Raising a lower bound with T1 and T2 operators, a few at a time: two C–N σ bonds and one lone pair of diazirine with its C–N3 bond stretched to 1.60 Å

Diazirine (CH₂N₂, SMILES C1N=N1, with its heavy atoms numbered from the left), with its C–N3 bond stretched from 1.44 to 1.60 Å. Bond lengths in Å: C–N2 1.45. We keep 6 electrons in 5 localized RHF/6-31G* orbitals, and freeze the other 16. Filled in the mean field: 1 = σ(C–N2), 2 = σ(C–N3), 3 = sp(N3). Empty: 4 = σ*(C–N2), 5 = σ*(C–N3).

Let a_p and b_p remove an up and a down electron from orbital p, and E_pq = a_p†a_q + b_p†b_q. Then H = Σ h_pq E_pq + ½ Σ (pq|rs) (E_pq E_rs − δ_qr E_ps) is defined by these rounded integrals, with h_pq = h_qp and (pq|rs) = (qp|rs) = (rs|pq). Any others are set to zero. That can drop small repulsion integrals, apart from their mean field, which we add to h. With that and the rounding, this H is only a model of the active space. Energies are in millihartree.
h11 = −2925, h22 = −2996, h33 = −3033, h44 = −2045, h55 = −2429, h12 = −311, h13 = 69, h14 = 28, h15 = −87, h23 = −174, h24 = −126, h25 = 245, h34 = 11, h35 = 93, h45 = 3
(11|11) = 708, (11|22) = 422, (11|33) = 297, (11|44) = 639, (11|55) = 445, (22|22) = 604, (22|33) = 491, (22|44) = 424, (22|55) = 574, (33|33) = 772, (33|44) = 301, (33|55) = 480, (44|44) = 628, (44|55) = 453, (55|55) = 591
(12|12) = 21, (14|14) = 166, (15|15) = 18, (23|23) = 44, (24|24) = 20, (25|25) = 164, (34|34) = 5, (35|35) = 49, (45|45) = 23
(11|12) = 24, (11|13) = −23, (11|14) = −41, (11|15) = 45, (11|24) = −10, (11|25) = 57, (11|34) = 17, (11|35) = −21, (11|45) = 32, (22|12) = 30, (22|13) = −6, (22|14) = 35, (22|15) = 11, (22|23) = 42, (22|24) = 44, (22|25) = −43, (22|35) = −44, (22|45) = 11, (33|12) = 30, (33|13) = 9, (33|14) = −21, (33|23) = 7, (33|24) = 42, (33|25) = −174, (33|34) = −30, (33|35) = 21, (33|45) = −23, (44|12) = 19, (44|13) = −18, (44|14) = −35, (44|15) = 34, (44|24) = −10, (44|25) = 62, (44|34) = 15, (44|35) = −19, (44|45) = 30, (55|12) = 22, (55|13) = −5, (55|14) = 59, (55|15) = 14, (55|23) = 24, (55|24) = 36, (55|25) = −12, (55|35) = −34, (55|45) = 19
(12|13) = −5, (12|14) = −25, (12|15) = 12, (12|24) = 13, (12|25) = −21, (12|45) = 9, (13|14) = 9, (14|23) = 5, (14|25) = 57, (14|35) = −15, (14|45) = 16, (15|24) = 8, (15|25) = 8, (15|45) = 16, (23|24) = 6, (23|25) = −15, (23|34) = 7, (23|35) = −43, (24|25) = −19, (24|45) = 9, (25|34) = 10, (25|35) = −7, (25|45) = 30, (34|35) = −10, (35|45) = −5

E₀ is the lowest energy of this finite-basis H for N↑ = 3 up and N↓ = 3 down electrons. Write u_p = a_p†a_p and d_p = b_p†b_p for the occupations. ⟨H⟩ is linear in the moments, the expectation values of normal-ordered products, which make up the reduced density matrices (RDMs). As H is real, we can take the state to be real, so that a product and its adjoint have the same moment. We also average every state over exchanging up and down, so that ⟨d1⟩ = ⟨u1⟩ and so on. Minimizing ⟨H⟩ over all values of the moments that meet a chosen set of necessary conditions is a semidefinite program, and gives a lower bound (the variational 2-RDM method, or bootstrap).

The N-representability conditions that we impose are:
- Sum rules: ⟨(N↑ − 3)X⟩ = ⟨(N↓ − 3)X⟩ = 0, where X is 1, a_p†a_q or b_p†b_q.
- The square O†O has ⟨O†O⟩ ≥ 0 for every real combination O of the operators in a chosen basis, so that their moment matrix ⟨A†B⟩ is positive semidefinite. It has a block for each way of changing N↑ and N↓, up to exchanging them: a†a (with b†b and 1), a†b, aa, ba, a†a†, a†b†, a and a†. Complete blocks give the P (pair), Q (hole pair) and G (particle–hole) conditions.

For a cubic operator O, the three-body terms cancel in the anticommutator {O†, O} = O†O + OO†, which we take as its square. So ⟨{O†, O}⟩ ≥ 0 is one more condition on the same moments (Erdahl). Cubic operators in the basis get blocks of their own, with entries ⟨{A†, B}⟩. The blocks are a†aa (with b†ba) and b†aa, which if complete give the T2 condition, and aaa and baa, which give T1.

This H is small enough to diagonalize, so we do that first. To make a trial state, we take the main kets of the exact lowest state, and optimize and round their amplitudes. This trial state, which we don't normalize, gives an upper bound. In its kets, pq creates the singlet pair a_p†b_q† + a_q†b_p†, and pp creates a_p†b_p†.
ψ = 1000|11 22 33⟩ − 144|11 33 55⟩ − 97|22 33 44⟩ − 29|11 22 55⟩ + 26|11 33 45⟩ − 21|11 23 55⟩ − 19|12 33 55⟩ − 18|14 25 33⟩ + 16|12 33 45⟩ + 16|33 44 55⟩ − 13|12 33 44⟩ − 12|11 33 44⟩ − 11|22 33 55⟩ + 8|11 24 33⟩ + 8|14 22 35⟩ + 7|11 22 45⟩ + 7|11 25 33⟩ + 7|15 22 33⟩ + 7|22 33 45⟩ − 6|11 22 35⟩ − 6|14 22 33⟩ + 5|11 23 45⟩ − 5|11 25 34⟩ + 5|13 22 55⟩ − 3|13 22 45⟩ + 3|14 22 55⟩ + 3|14 33 55⟩ − 3|15 33 44⟩ + 3|22 44 55⟩ + 2|11 34 55⟩ + 2|13 22 44⟩ + 2|14 23 55⟩ + 2|23 44 55⟩ − 2|24 33 55⟩
Its energy is U ≈ −11163.543, and its correlation energy, counted from its first ket, is 50. The orbitals hold 1.98, 1.95, 2.00, 0.03 and 0.05 electrons, each rounded separately. By the gap we mean U minus the lower bound, and by a gain or loss a rise or fall of the lower bound. We also use E₀ to judge our progress and decide when to stop.

We start with every linear and quadratic operator in the basis. The bound is then −11165.276.

At each step we look for single operators or small groups that would rule out the current minimizer, and shortlist them, mainly by cheap estimates that use ψ. We try each candidate by solving again, and keep the one that raises the bound most per operator. Those that we show or work through are picked afterwards: the winner, and a sample that favours large gains and violations. Choices are made before rounding, and ties or very near ties are broken arbitrarily. Gains, losses and computed bounds follow from the rounded gaps, so a very small gain or loss shows as zero. Moments, matrix entries, weights and other diagnostics are each rounded from unrounded values, so they can disagree in the last digits, or show as zero when small. Numbers are computed in floating point unless they are called proved. Proved bounds are rounded outwards, and the windows between them come from the printed numbers, as do percentages. By the minimizer we mean the optimal moments, taken near their analytic centre if they aren't unique.

Step 1. The gap is 1.733. We try 24 candidates, and show 5.
Gains from some candidates: b1†a2a1, b1†a4a1, b4†a4a2, b5†a4a1 and b5†a5a2 → 0.086; b1†a4a1 and b5†a5a4 → 0.019; b4a2a1 and b2a4a1 → 0.017; b2a4a1, b4a4a1, b5a4a2, b4a5a2 and b2a5a4 → 0.081; b5a4a1 and b1a5a4 → 0.009.
A larger group can help where its members can't. So when progress is slow, we may also add many of a block's operators at once, and repeatedly drop those that the certificate needs least. Of the groups along the way that are small enough for one step (never over 14) and keep over 15% of the gain that the pruning starts with, we take the one that gains most per operator. Blocks that are hardly violated or lack fewer than four operators are left out. A dash means that the operators added gain too little to be worth pruning, or that pruning left no such group. In block a†aa the pruning starts from only 64 of the missing operators.
block | lowest eigenvalue if complete | missing operators | gain from all | group left by pruning | its gain | per operator
a†aa | −0.0033 | 175 | 1.682 | – | – | –
b†aa | −0.0019 | 50 | 1.541 | b1†a4a1, b1†a5a1, b1†a4a2, b1†a5a4, b2†a4a1, b2†a5a1, b2†a4a2, b2†a5a2, b2†a5a4, b4†a4a1, b4†a5a4, b5†a2a1, b5†a4a1, b5†a5a4 | 0.690 | 0.049
baa | −0.0019 | 50 | 1.434 | b1a2a1, b2a4a1, b4a4a1, b1a5a1, b2a5a1, b4a5a1, b5a5a1, b4a4a2, b5a4a2, b5a5a2, b4a4a3, b1a5a4, b5a5a4 | 0.594 | 0.046
We keep b1†a4a1, b1†a5a1, b1†a4a2, b1†a5a4, b2†a4a1, b2†a5a1, b2†a4a2, b2†a5a2, b2†a5a4, b4†a4a1, b4†a5a4, b5†a2a1, b5†a4a1 and b5†a5a4.

In tables, O combines the new operators, and perhaps some already in the basis, so that its square has a negative average at the minimizer.

Steps 2 to 10, showing only what we keep:
step | gap | add | O | ⟨{O†, O}⟩ | in ψ | gain
2 | 1.043 | b1†a5a2 | b1†a5a2 + 0.9 b2†a5a2 + 0.6 b5†a5a4 + 0.4 b2†a5a1 − 0.3 b1†a4a2 − 0.05 b5†a2a1 | −0.00055 | 0.00053 | 0.106
3 | 0.937 | b5†a3a1 | b2†a4a1 + 0.2 b4†a4a1 + 0.1 b1†a4a2 − 0.05 b2†a5a1 + 0.034 b5†a2a1 − 0.014 b5†a3a1 | −0.000043 | 0.00013 | 0.111
4 | 0.826 | b1†a4a3 | b1†a5a1 − 0.9 b4†a5a4 − 0.7 b1†a5a2 + 0.5 b1†a4a2 − 0.2 b1†a4a3 − 0.02 b1†a5a4 | −0.00030 | 0.00044 | 0.085
5 | 0.741 | b3†a4a2 | b2†a4a2 + 0.9 b2†a5a2 + 0.45 b2†a5a1 − 0.2 b1†a4a2 − 0.2 b3†a4a2 − 0.04 b5†a2a1 | −0.00019 | 0.00036 | 0.073
6 | 0.668 | b1†a2a1 | b1†a2a1 − 0.9 b5†a4a1 − 0.8 b2†a4a1 − 0.6 b2†a4a2 − 0.2 b2†a5a1 + 0.03 b2†a5a4 | −0.00052 | 0.00068 | 0.047
7 | 0.621 | b4†a3a1 | b1†a4a3 − 0.7 b2†a5a2 − 0.6 b1†a5a1 + 0.4 b1†a5a2 + 0.09 b4†a3a1 + 0.01 b1†a5a4 | −0.00015 | 0.00065 | 0.053
8 | 0.568 | b4†a2a1 | (no short one found with round coefficients and a sizeable violation) | – | – | 0.033
9 | 0.535 | b3†a5a2 | (no short one found with round coefficients and a sizeable violation) | – | – | 0.040
10 | 0.495 | b3†a5a1 | (no short one found with round coefficients and a sizeable violation) | – | – | 0.033

The dual solution is a certificate: it writes ⟨H⟩ as the bound plus nonnegative terms, such as weighted squares. A term's slack is its value in ψ, so the slacks add up to the gap and show where the bound, or ψ, falls short. In a tight certificate, an operator's square can therefore have a large weight only if the operator nearly annihilates ψ. A certificate's split into squares isn't unique, so squares that we quote in different places can come from different splits. If a square averages to −v at the minimizer, forcing it up to zero should raise the bound by about kv²/2, where k is its stiffness. A new operator often gains more than that, since it allows other squares too. One extra solve gives the stiffness of every square: 1/k = gᵀ(∇²Φ)⁻¹g, where g is the gradient of that average with respect to the independent moments, and Φ = −μ Σ log det is the interior-point solver's barrier, summed over the blocks and scalar inequalities, at the central path's point with μ = gap/200.

Step 11. The gap is 0.462. We try 29 candidates, and show 8.
Terms with most slack, taking at most one from each block: the square of a1†a4 + b1†b4 + 0.53 a2†a5 + 0.53 b2†b5 + … with weight 303 has 0.13; the square of b5†a4a1 − 0.76 b2†a5a2 + 0.71 b1†a5a1 + 0.42 b4†a5a4 + … with weight 243 has 0.041.
add | lowest eigenvector of the enlarged matrix | eigenvalue −v | eigenvector's square in ψ | k | kv²/2 | gain
b2†a3a2 | 0.5 b1†a2a1 − 0.4 b1†a5a2 + 0.4 b2†a4a1 + 0.2 b2†a3a2 + … | −0.00011 | 0.00011 | 1100000 | 0.007 | 0.013
b3†a5a4 | 0.6 b5†a4a1 + 0.6 b5†a5a4 + 0.3 b2†a4a2 + 0.009 b3†a5a4 + … | −0.000049 | 0.000082 | 5300000 | 0.006 | 0.013
b4†a5a1 | 0.4 b4†a5a4 + 0.4 b1†a2a1 − 0.4 b2†a4a2 + 0.2 b4†a5a1 + … | −0.00014 | 0.000078 | 880000 | 0.009 | 0.016
b4†a5a1, b5†a5a1, b5†a4a2 | 0.6 b5†a5a1 − 0.4 b5†a5a4 − 0.4 b2†a4a1 − 0.3 b4†a4a1 + … | −0.00040 | 0.00014 | 280000 | 0.022 | 0.084
b4†a4a3 | 0.6 b5†a5a4 + 0.4 b1†a2a1 + 0.3 b2†a5a1 − 0.2 b4†a4a3 + … | −0.000045 | 0.00010 | 2100000 | 0.002 | 0.007
b4†a5a3 | 0.8 b4†a5a4 + 0.4 b5†a5a4 + 0.3 b1†a5a2 + 0.03 b4†a5a3 + … | −0.000016 | 0.000041 | 11000000 | 0.001 | 0.003
b5†a5a1, b5†a4a2 | 0.5 b5†a5a1 − 0.4 b5†a5a4 − 0.4 b2†a4a1 + 0.3 b4†a5a4 + … | −0.00036 | 0.00015 | 390000 | 0.025 | 0.066
b5†a4a2 | 0.5 b5†a4a1 + 0.4 b2†a4a2 − 0.4 b4†a5a4 − 0.2 b5†a4a2 + … | −0.00020 | 0.00013 | 1000000 | 0.020 | 0.033
We keep b5†a5a1 and b5†a4a2.

Step 12. The gap is 0.396. We try 27 candidates, and show 7.
add | eigenvector | −v | in ψ | k | kv²/2 | gain
b1†a3a1 | 0.8 b1†a2a1 + 0.3 b5†a5a1 − 0.3 b1†a3a1 − 0.3 b4†a4a1 + … | −0.00015 | 0.000053 | 1400000 | 0.016 | 0.025
b2†a3a1 | 0.6 b2†a4a1 − 0.3 b2†a5a2 + 0.3 b1†a4a1 + 0.04 b2†a3a1 + … | −0.000030 | 0.000047 | 8400000 | 0.004 | 0.008
b3†a2a1 | 0.5 b5†a4a1 + 0.4 b2†a4a2 + 0.3 b1†a2a1 − 0.3 b3†a2a1 + … | −0.000055 | 0.000081 | 4000000 | 0.006 | 0.010
b3†a4a1 | 0.7 b3†a4a1 + 0.4 b5†a5a4 + 0.3 b1†a5a1 + 0.3 b1†a2a1 + … | −0.00016 | 0.000093 | 760000 | 0.010 | 0.024
b3†a4a1, b4†a5a1, b5†a4a3 | 0.5 b5†a5a1 − 0.5 b4†a4a1 + 0.4 b3†a4a1 + 0.3 b5†a5a4 + … | −0.00044 | 0.000075 | 280000 | 0.027 | 0.054
b4†a5a1 | 0.5 b4†a4a1 − 0.4 b5†a5a1 − 0.3 b5†a5a4 + 0.2 b4†a5a1 + … | −0.00029 | 0.00012 | 340000 | 0.014 | 0.018
b4†a3a2 | 0.5 b4†a5a4 − 0.4 b2†a5a2 − 0.4 b1†a5a2 − 0.012 b4†a3a2 + … | −0.000053 | 0.000035 | 4200000 | 0.006 | 0.009
We keep b1†a3a1, which takes two electrons from σ(C–N2) and sp(N3) and puts one into σ(C–N2). The new certificate has b1†a3a1 in the square of b1†a2a1 − 0.54 b4†a5a4 − 0.44 b5†a4a1 − 0.26 b1†a3a1 − 0.16 b1†a4a3 + …, with weight 192, and its cross terms with b1†a3a1 supply −16 of the coefficient −84 of ⟨u3a1†a4⟩ in ⟨H⟩.

Step 13. The gap is 0.371. We try 27 candidates, and show 7.
add | eigenvector | −v | in ψ | k | kv²/2 | gain
b2†a5a3 | 0.6 b2†a5a2 + 0.4 b5†a5a4 − 0.4 b3†a5a2 − 0.2 b2†a5a3 + … | −0.000088 | 0.000036 | 1700000 | 0.007 | 0.017
b3†a4a1 | 0.6 b3†a4a1 + 0.4 b5†a5a4 + 0.4 b1†a2a1 + 0.3 b5†a5a1 + … | −0.00014 | 0.000060 | 650000 | 0.006 | 0.018
b3†a3a2 | 0.4 b3†a3a2 − 0.4 b1†a2a1 + 0.3 b2†a5a2 + 0.3 b2†a4a2 + … | −0.000048 | 0.000065 | 2600000 | 0.003 | 0.009
b3†a4a3 | 0.8 b3†a4a3 − 0.3 b4†a5a4 − 0.3 b2†a5a2 − 0.2 b5†a5a1 + … | −0.000079 | 0.000023 | 1700000 | 0.005 | 0.010
b4†a5a1 | 0.5 b4†a4a1 − 0.4 b5†a5a4 − 0.4 b5†a5a1 + 0.2 b4†a5a1 + … | −0.00018 | 0.00011 | 360000 | 0.006 | 0.011
b4†a5a1, b5†a4a3 | 0.6 b5†a5a1 − 0.5 b4†a4a1 + 0.4 b5†a5a4 + 0.2 b5†a4a2 + … | −0.00028 | 0.000062 | 330000 | 0.013 | 0.031
b5†a5a2 | 0.6 b5†a5a4 − 0.4 b5†a5a2 + 0.3 b2†a4a2 + 0.3 b2†a5a2 + … | −0.000054 | 0.000074 | 640000 | 0.001 | 0.005
We keep b3†a4a1, which takes two electrons from σ(C–N2) and σ*(C–N2) and puts one into sp(N3). Since b3†a4a1 puts an electron into the nearly full sp(N3), and its adjoint puts an electron into the nearly full σ(C–N2), both nearly annihilate ψ, and its square averages to only 0.0009 there. The new certificate has b3†a4a1 in the square of b5†a5a4 + 0.78 b1†a5a1 − 0.65 b2†a4a1 + 0.48 b3†a4a1 + …, with weight 159.

Step 14. The gap is 0.353. We try 25 candidates, and show 8.
add | eigenvector | −v | in ψ | k | kv²/2 | gain
b1†a5a3 | 0.5 b4†a5a4 − 0.5 b1†a5a1 + 0.3 b1†a4a3 + 0.3 b1†a5a3 + … | −0.000058 | 0.000044 | 3300000 | 0.006 | 0.010
b3†a5a3 | 0.6 b3†a5a3 + 0.4 b4†a5a4 + 0.4 b5†a5a4 − 0.3 b3†a5a2 + … | −0.00011 | 0.000013 | 830000 | 0.005 | 0.016
b2†a5a3 | 0.5 b2†a5a2 − 0.4 b3†a5a2 + 0.4 b5†a5a4 − 0.2 b2†a5a3 + … | −0.000089 | 0.000036 | 1900000 | 0.008 | 0.016
b3†a3a1 | 0.4 b1†a4a1 − 0.4 b5†a5a4 − 0.3 b2†a4a2 − 0.3 b3†a3a1 + … | −0.000045 | 0.000033 | 3000000 | 0.003 | 0.007
b3†a3a2 | 0.5 b1†a2a1 − 0.4 b3†a3a2 − 0.3 b2†a5a2 − 0.3 b2†a4a2 + … | −0.000049 | 0.000073 | 2400000 | 0.003 | 0.009
b3†a4a3 | 0.8 b3†a4a3 − 0.3 b4†a5a4 − 0.3 b2†a5a2 − 0.2 b5†a5a1 + … | −0.00010 | 0.000024 | 1800000 | 0.009 | 0.013
b4†a5a1 | 0.5 b4†a4a1 − 0.4 b5†a5a1 − 0.4 b5†a5a4 + 0.2 b4†a5a1 + … | −0.00019 | 0.00010 | 360000 | 0.006 | 0.012
b5†a5a2 | 0.4 b4†a5a4 − 0.4 b5†a5a4 + 0.4 b5†a5a2 − 0.4 b2†a4a2 + … | −0.000038 | 0.000054 | 970000 | 0.001 | 0.004
We keep b3†a5a3, which takes two electrons from sp(N3) and σ*(C–N3) and puts one into sp(N3). The new certificate has b3†a5a3 in the square of b1†a4a1 + 0.99 b3†a5a3 + 0.89 b5†a5a4 − 0.76 b2†a4a2 + …, with weight 99.

Step 15. The gap is 0.337. We try 23 candidates, and show 4.
Slack in each block or other part of the certificate, leaving out any that rounds to zero: a†a 0.161, a†b 0.020, ba 0.015, a†a† 0.009, a†b† 0.042, b†aa 0.090.
Gains from some candidates: b1†a5a3 → 0.010; b3†a3a2 → 0.008; b4†a5a1 → 0.010; b4†a5a2 → 0.007.
We again add many operators at once and prune them. In block a†aa the pruning starts from only 64 of the missing operators.
block | lowest eigenvalue if complete | missing operators | gain from all | group left by pruning | its gain | per operator
a†aa | −0.00065 | 175 | 0.286 | – | – | –
b†aa | −0.00036 | 22 | 0.145 | b2†a2a1, b2†a3a1, b3†a2a1, b4†a5a1 | 0.051 | 0.013
baa | −0.00026 | 50 | 0.108 | b1a2a1, b4a2a1, b4a3a1, b1a4a1, b4a4a1, b4a5a1, b5a5a1, b3a3a2, b5a5a2, b4a4a3, b5a5a3, b1a5a4, b4a5a4 | 0.018 | 0.0014
We keep b2†a2a1, b2†a3a1, b3†a2a1 and b4†a5a1.

Step 16. The gap is 0.286. We try 23 candidates, and show 6.
Terms with most slack: the square of a1†a4 + b1†b4 + 0.58 a2†a5 + 0.58 b2†b5 + … with weight 252 has 0.10; the square of b2†a4a2 + 0.99 b5†a5a4 − 0.96 b4†a5a4 + 0.96 b1†a5a1 + … with weight 123 has 0.024.
Gains from some candidates: b1†a5a3 → 0.009; b3†a3a2 → 0.005; b3†a4a3 and b3†a5a4 → 0.016; b4†a5a2 → 0.005; b5†a3a2 → 0.008; b5†a4a3 → 0.007.
We again add many operators at once and prune them. In block a†aa the pruning starts from only 64 of the missing operators.
block | lowest eigenvalue if complete | missing operators | gain from all | group left by pruning | its gain | per operator
a†aa | −0.00052 | 175 | 0.235 | – | – | –
b†aa | −0.00018 | 18 | 0.094 | b2†a5a3, b5†a3a2 | 0.019 | 0.010
baa | −0.00017 | 50 | 0.067 | – | – | –
We keep b2†a5a3 and b5†a3a2.

Step 17. The gap is 0.267. We try 20 candidates, and show 8.
add | eigenvector | −v | in ψ | k | kv²/2 | gain
b2†a3a2 | 0.5 b2†a2a1 − 0.4 b3†a5a3 + 0.4 b2†a4a2 − 0.2 b2†a3a2 + … | −0.000048 | 0.000028 | 2900000 | 0.003 | 0.009
b2†a3a2, b4†a5a2, b5†a5a3 | 0.5 b5†a5a4 + 0.5 b2†a4a2 − 0.3 b4†a5a2 + 0.3 b2†a5a1 + … | −0.00010 | 0.000091 | 420000 | 0.002 | 0.015
b3†a3a1 | 0.5 b3†a3a1 + 0.4 b2†a4a1 − 0.3 b1†a4a1 + 0.3 b5†a4a1 + … | −0.000035 | 0.000056 | 2000000 | 0.001 | 0.004
b3†a4a3 | 0.8 b3†a4a3 − 0.4 b5†a4a1 − 0.2 b5†a5a1 − 0.2 b1†a2a1 + … | −0.000033 | 0.000019 | 3600000 | 0.002 | 0.005
b3†a5a4 | 0.6 b5†a4a1 + 0.3 b5†a5a4 + 0.2 b5†a5a1 + 0.012 b3†a5a4 + … | −0.000035 | 0.000049 | 4800000 | 0.003 | 0.006
b4†a3a2 | 0.6 b2†a5a3 − 0.4 b2†a4a2 + 0.3 b4†a4a1 − 0.023 b4†a3a2 + … | −0.000039 | 0.000035 | 5000000 | 0.004 | 0.009
b4†a5a2 | 0.5 b5†a5a4 + 0.5 b2†a4a2 − 0.3 b4†a5a4 − 0.2 b4†a5a2 + … | −0.000051 | 0.000066 | 1300000 | 0.002 | 0.005
b5†a5a3 | 0.5 b5†a5a4 + 0.4 b3†a4a1 + 0.4 b4†a5a4 + 0.1 b5†a5a3 + … | −0.000023 | 0.000028 | 7200000 | 0.002 | 0.005
We keep b2†a3a2, which takes two electrons from σ(C–N3) and sp(N3) and puts one into σ(C–N3).

Step 18. The gap is 0.258. We try 20 candidates, and show 9.
add | eigenvector | −v | in ψ | k | kv²/2 | gain
b1†a5a3 | 0.5 b2†a5a3 − 0.4 b2†a4a2 − 0.3 b5†a5a4 + 0.3 b1†a5a3 + … | −0.000023 | 0.000041 | 7600000 | 0.002 | 0.004
b2†a4a3 | 0.4 b2†a2a1 + 0.4 b1†a2a1 − 0.4 b2†a4a2 + 0.3 b2†a4a3 + … | −0.000017 | 0.000057 | 8900000 | 0.001 | 0.003
b2†a4a3, b4†a5a2, b4†a4a3 | 0.5 b2†a4a2 + 0.5 b5†a5a4 + 0.3 b2†a5a1 − 0.3 b4†a5a2 + … | −0.000089 | 0.000093 | 720000 | 0.003 | 0.012
b3†a4a3 | 0.8 b3†a4a3 − 0.3 b5†a4a1 + 0.2 b3†a4a1 + 0.2 b2†a4a2 + … | −0.000034 | 0.000017 | 3600000 | 0.002 | 0.005
b3†a5a4, b4†a5a2, b4†a4a3 | 0.6 b5†a5a4 + 0.4 b2†a4a2 − 0.3 b4†a5a2 − 0.2 b4†a5a4 + … | −0.000080 | 0.000076 | 720000 | 0.002 | 0.015
b4†a3a2 | 0.6 b2†a5a3 − 0.4 b2†a4a2 − 0.3 b5†a5a4 − 0.023 b4†a3a2 + … | −0.000039 | 0.000035 | 4800000 | 0.004 | 0.007
b4†a4a2 | 0.5 b1†a2a1 + 0.4 b2†a2a1 − 0.4 b2†a4a2 − 0.3 b4†a4a2 + … | −0.000025 | 0.000032 | 6200000 | 0.002 | 0.003
b4†a5a2 | 0.5 b2†a4a2 + 0.5 b5†a5a4 + 0.4 b1†a5a2 − 0.2 b4†a5a2 + … | −0.000047 | 0.000062 | 1400000 | 0.002 | 0.004
b5†a5a2 | 0.5 b5†a5a4 − 0.4 b5†a5a2 + 0.3 b2†a5a2 − 0.3 b2†a4a1 + … | −0.000022 | 0.000016 | 3600000 | 0.001 | 0.002
We keep b4†a3a2, which takes two electrons from σ(C–N3) and sp(N3) and puts one into σ*(C–N2).

Step 19. The gap is 0.251. We try 16 candidates, and show 5.
Slack by part: a†a 0.119, a†b 0.005, ba 0.009, a†a† 0.005, a†b† 0.039, b†aa 0.074.
Gains from some candidates: b1†a3a2 → 0.004; b2†a4a3, b4†a5a2 and b4†a5a3 → 0.017; b3†a4a3 → 0.005; b4†a5a2 → 0.005; b5†a4a3 → 0.004.
We again add many operators at once and prune them. In block a†aa the pruning starts from only 64 of the missing operators.
block | lowest eigenvalue if complete | missing operators | gain from all | group left by pruning | its gain | per operator
a†aa | −0.00050 | 175 | 0.200 | – | – | –
b†aa | −0.00012 | 14 | 0.059 | b2†a4a3, b3†a4a3, b3†a5a4, b4†a4a2, b4†a5a2 | 0.032 | 0.0064
baa | −0.00016 | 50 | 0.046 | – | – | –
We keep b2†a4a3, b3†a4a3, b3†a5a4, b4†a4a2 and b4†a5a2.

Step 20. The gap is 0.219. We try 9 candidates, and show 6.
Gains from some candidates: b1†a5a3 → 0.002; b3†a3a2 → 0.006; b3†a3a1 → 0.006; b4†a4a3 → 0.002; b4†a5a3 → 0.003; b5†a4a3 → 0.002.
We again add many operators at once and prune them. In block a†aa the pruning starts from only 64 of the missing operators.
block | lowest eigenvalue if complete | missing operators | gain from all | group left by pruning | its gain | per operator
a†aa | −0.00037 | 175 | 0.168 | – | – | –
b†aa | −0.000037 | 9 | 0.027 | b3†a3a1, b3†a3a2 | 0.010 | 0.0050
baa | −0.000048 | 50 | 0.026 | b1a2a1, b3a2a1, b3a3a1, b4a4a1, b1a5a1, b4a5a1, b5a5a1, b2a3a2, b4a4a2, b5a4a2, b5a5a2, b2a5a4, b4a5a4, b5a5a4 | 0.006 | 0.0004
We keep b3†a3a2, which takes two electrons from σ(C–N3) and sp(N3) and puts one into sp(N3).

Step 21. The gap is 0.213. We try 9 candidates, and show 6.
Terms with most slack: the square of a1†a4 + b1†b4 + 0.56 a2†a5 − 0.67 + … with weight 241 has 0.08; the square of b1†a5a1 + 0.54 b2†a4a2 + 0.51 b2†a5a3 + 0.41 b5†a5a4 + … with weight 316 has 0.029.
Gains from some candidates: b3†a3a1 → 0.004; b1†a3a2 → 0.004; b1†a5a3 → 0.002; b3†a3a1, b4†a4a3 and b5†a5a2 → 0.011; b5†a5a2 → 0.003; b5†a5a3 → 0.002.
We again add many operators at once and prune them. In block a†aa the pruning starts from only 64 of the missing operators.
block | lowest eigenvalue if complete | missing operators | gain from all | group left by pruning | its gain | per operator
a†aa | −0.00036 | 175 | 0.162 | – | – | –
b†aa | −0.000036 | 8 | 0.021 | b3†a3a1, b5†a5a2, b5†a4a3 | 0.010 | 0.0033
baa | −0.000050 | 50 | 0.027 | b1a2a1, b3a2a1, b3a3a1, b1a4a1, b4a4a1, b4a5a1, b5a5a1, b2a3a2, b2a4a2, b4a4a2, b5a4a2, b2a5a4, b4a5a4, b5a5a4 | 0.009 | 0.0006
We keep b3†a3a1, which takes two electrons from σ(C–N2) and sp(N3) and puts one into sp(N3).

Step 22. The gap is 0.209. We try 7 candidates, and show 6.
add | eigenvector | −v | in ψ | k | kv²/2 | gain
b1†a3a2 | 0.5 b2†a2a1 − 0.4 b4†a5a4 + 0.3 b2†a5a2 − 0.06 b1†a3a2 + … | −0.000016 | 0.000015 | 18000000 | 0.002 | 0.005
b4†a4a3 | 0.4 b2†a4a2 + 0.4 b4†a4a2 − 0.4 b1†a2a1 − 0.1 b4†a4a3 + … | −0.000012 | 0.000017 | 17000000 | 0.001 | 0.003
b4†a5a3 | 0.4 b4†a5a4 − 0.4 b2†a2a1 + 0.4 b4†a4a2 + 0.05 b4†a5a3 + … | −0.000013 | 0.000015 | 14000000 | 0.001 | 0.003
b5†a5a2 | 0.5 b5†a5a2 − 0.5 b5†a5a4 + 0.3 b4†a4a2 − 0.3 b3†a4a3 + … | −0.000022 | 0.0000089 | 4600000 | 0.001 | 0.004
b5†a4a3 | 0.5 b1†a2a1 + 0.4 b5†a5a1 − 0.4 b3†a3a1 − 0.07 b5†a4a3 + … | −0.000013 | 0.000018 | 13000000 | 0.001 | 0.002
b5†a5a3 | 0.4 b1†a2a1 − 0.4 b4†a4a2 + 0.3 b4†a4a1 − 0.1 b5†a5a3 + … | −0.0000059 | 0.000013 | 22000000 | <0.001 | 0.002
We keep b1†a3a2, which takes two electrons from σ(C–N3) and sp(N3) and puts one into σ(C–N2). Since b1†a3a2 puts an electron into the nearly full σ(C–N2), and its adjoint puts an electron into the nearly full sp(N3), both nearly annihilate ψ, and its square averages to only 0.010 there.

Step 23. The gap is 0.204. We try 6 candidates, and show 5.
Gains from some candidates: b5†a5a2 → 0.002; b4†a4a3 → 0.002; b4†a5a3 → 0.001; b5†a4a3 → 0.001; b5†a5a3 → 0.001.
We again add many operators at once and prune them. In block a†aa the pruning starts from only 64 of the missing operators.
block | lowest eigenvalue if complete | missing operators | gain from all | group left by pruning | its gain | per operator
a†aa | −0.00034 | 175 | 0.153 | – | – | –
b†aa | −0.000028 | 6 | 0.012 | b5†a5a2, b5†a4a3, b5†a5a3 | 0.007 | 0.0023
baa | −0.000043 | 50 | 0.021 | b1a2a1, b3a2a1, b3a3a1, b1a4a1, b4a4a1, b4a5a1, b5a5a1, b2a3a2, b2a4a2, b4a4a2, b5a4a2, b2a5a4, b4a5a4, b5a5a4 | 0.006 | 0.0004
We keep b5†a5a2, which takes two electrons from σ(C–N3) and σ*(C–N3) and puts one into σ*(C–N3).

Steps 24 and 25, showing only what we keep:
step | gap | add | O | ⟨{O†, O}⟩ | in ψ | gain
24 | 0.202 | b4†a4a3 | (no short one found with round coefficients and a sizeable violation) | – | – | 0.003
25 | 0.199 | b5†a4a3 | (no short one found with round coefficients and a sizeable violation) | – | – | 0.003

At step 17 we also tried adding many operators at once and pruning them, but got no better small group. With 47 operators added, the bound is −11163.739 and the gap is 0.196. We stop here, after trying two more steps and undoing them, because they gain little per operator. The first one's best candidate, b1†a5a3, would gain only 0.002. Adding many operators at once and pruning them gives no better small group.

To judge what completing one block would gain, we can add up kv²/2 over the negative eigenvectors that it would have at the last minimizer:
block | lowest eigenvalue | Σ kv²/2 | gain
a†aa | −0.00034 | 0.15 | 0.145
b†aa | −0.0000084 | 0.002 | 0.004
aaa | 0 | 0 | 0.000
baa | −0.000040 | 0.014 | 0.017
Completing every cubic block would leave a gap of 0.051.

To see which of the first 18 choices still matter, we take each out of the final basis in turn:
operators | gain when added | loss if removed now
b1†a4a1, b1†a5a1, b1†a4a2, b1†a5a4, b2†a4a1, b2†a5a1, b2†a4a2, b2†a5a2, b2†a5a4, b4†a4a1, b4†a5a4, b5†a2a1, b5†a4a1, b5†a5a4 | 0.690 | 1.020
b1†a5a2 | 0.106 | 0.008
b5†a3a1 | 0.111 | 0.013
b1†a4a3 | 0.085 | 0.010
b3†a4a2 | 0.073 | 0.007
b1†a2a1 | 0.047 | 0.005
b4†a3a1 | 0.053 | 0.012
b4†a2a1 | 0.033 | 0.026
b3†a5a2 | 0.040 | 0.007
b3†a5a1 | 0.033 | 0.016
b5†a5a1, b5†a4a2 | 0.066 | 0.027
b1†a3a1 | 0.025 | 0.005
b3†a4a1 | 0.018 | 0.011
b3†a5a3 | 0.016 | 0.003
b2†a2a1, b2†a3a1, b3†a2a1, b4†a5a1 | 0.051 | 0.041
b2†a5a3, b5†a3a2 | 0.019 | 0.015
b2†a3a2 | 0.009 | 0.010
b4†a3a2 | 0.007 | 0.011

The sum-of-squares certificate for the conditions that we chose, rounded to rational numbers and verified in exact arithmetic, proves E₀ ≥ −11163.740. These are some of its main squares:
weight | operator | slack
436 | b5†a4a1 + 0.36 b3†a3a1 + 0.28 b4†a5a4 + 0.28 b1†a5a2 + … | 0.009
361 | b1†a5a1 + 0.74 b2†a4a2 + 0.59 b5†a5a4 − 0.31 b4†a5a4 + … | 0.018
339 | b2†a4a1 + 0.47 b2†a4a2 + 0.39 b2†a5a2 + 0.3 b1†a4a1 + … | 0.005
293 | b1†a4a1 − 0.37 b1†a5a2 + 0.35 b2†a5a2 − 0.28 b2†a4a2 + … | 0.005
287 | b2†a5a3 + 0.54 b4†a4a1 − 0.36 b4†a4a2 + 0.34 b3†a3a2 + … | 0.011
199 | b1†a2a1 − 0.47 b3†a3a1 − 0.4 b3†a4a3 + 0.3 b5†a5a1 + … | 0.004

With the trial state, we have proved −11163.740 ≤ E₀ ≤ −11163.542, a window of 0.198, or 0.40% of ψ's correlation energy. Our earlier diagonalization gave E₀ ≈ −11163.585, so the lower bound is off by 0.155 and the upper by 0.043.